An electron in an island with two mirror planes and 11 facets

In nm, the crystal is cut out by z ≥ 0, x + y ≤ 6, x + z ≤ 7 and x + y + z ≤ 8, with their images under sign changes of x and y. Bound the lowest eigenvalue λ of the continuum −∇² with hard walls, and the confinement energy 38.1λ/m meV for an effective mass of m = 0.04 electron masses.

Bounds are rounded outwards (lower ones down, upper ones up). Gaps, percentages and energies in meV come from the printed bounds.

facet | copies | corners | area | distance from (0, 0, 3) | copies×area/distance
z = 0 | 1 | (0, −6, 0), (6, 0, 0), (0, 6, 0), (−6, 0, 0) | 72 | 3 | 24
x + y = 6 | 4 | (6, 0, 0), (0, 6, 0), (0, 6, 2), (5, 1, 2), (6, 0, 1) | 23√2/2 | 3√2 | 46/3
x + z = 7 | 2 | (5, −1, 2), (6, 0, 1), (5, 1, 2), (0, 1, 7), (0, −1, 7) | 11√2 | 2√2 | 11
x + y + z = 8 | 4 | (5, 1, 2), (0, 6, 2), (0, 1, 7) | 25√3/2 | 5√3/3 | 30

The volume is 72 + 92 + 88/3 + 250/3 = 830/3, and a ball of that volume has a lower level (Faber–Krahn), so λ ≥ 0.6040. A trial state that is constant on scaled copies of the surface gives λ ≤ π²Σ(area/distance)/(3×volume) ≈ π²×80.333/(3×276.67), at most 0.9553.

The section at height z has the area S = 72 for 0 ≤ z ≤ 1, 70 + 4z − 2z² for 1 ≤ z ≤ 2 and 126 − 32z + 2z² for 2 ≤ z ≤ 7. By Faber–Krahn in the plane it costs at least V = (2.4048255…)²π/S, so the lowest level of −f″ + Vf is a lower bound. With each slab's least V, integrate −f″ + Vf = 0.65f downwards from f(7) = 0:

down to z | largest S | V ≥ | −f′/f
6.8 | 0.8800 | 20.6 | 6.26
6.4 | 3.120 | 5.82 | 2.65
6 | 6.000 | 3.02 | 1.80
5.6 | 9.520 | 1.90 | 1.35
5.2 | 13.68 | 1.32 | 1.06
4.8 | 18.48 | 0.983 | 0.840
4.4 | 23.92 | 0.759 | 0.662
4 | 30.00 | 0.605 | 0.509
3.6 | 36.72 | 0.494 | 0.370
3.2 | 44.08 | 0.412 | 0.238
2.8 | 52.08 | 0.348 | 0.105
2.4 | 60.72 | 0.299 | −0.036
2 | 70.00 | 0.259 | −0.199
1.6 | 71.28 | 0.254 | −0.393
1.2 | 71.92 | 0.252 | −0.662
0.8 | 72.00 | 0.252 | −1.13
0.4 | 72.00 | 0.252 | −2.40
0 | 72.00 | 0.252 | −149

With no node, λ ≥ 0.65. Among states even under x → −x and y → −y, Liu's Crouzeix–Raviart bound (9750 faces) puts the first two levels above 0.696 and 1.38. Given the second, Lehmann–Goerisch turns each Ritz upper bound into a lower one, here with polynomials on 71 tetrahedra:

degree | functions | lower | upper | gap/upper | time
2 | 90 | 0.745 | 0.779 | 4.4% | 20 ms
3 | 308 | 0.7624 | 0.7638 | 0.18% | 30 ms
4 | 736 | 0.76309 | 0.76329 | 0.026% | 80 ms
6 | 2506 | 0.763195 | 0.763225 | 0.0039% | 0.5 s

With 0.763195 ≤ λ ≤ 0.763225, the energy is 726.943 to 726.972 meV, of which Faber–Krahn proves 79% and the slices 85%. The lowest level that is odd under x → −x lies in [1.3673, 1.3684], by the same method, so it is 575.3 to 576.5 meV higher. The lowest level that is odd under y → −y lies in [1.32609, 1.32672], by the same method, so it is 536.12 to 536.76 meV higher.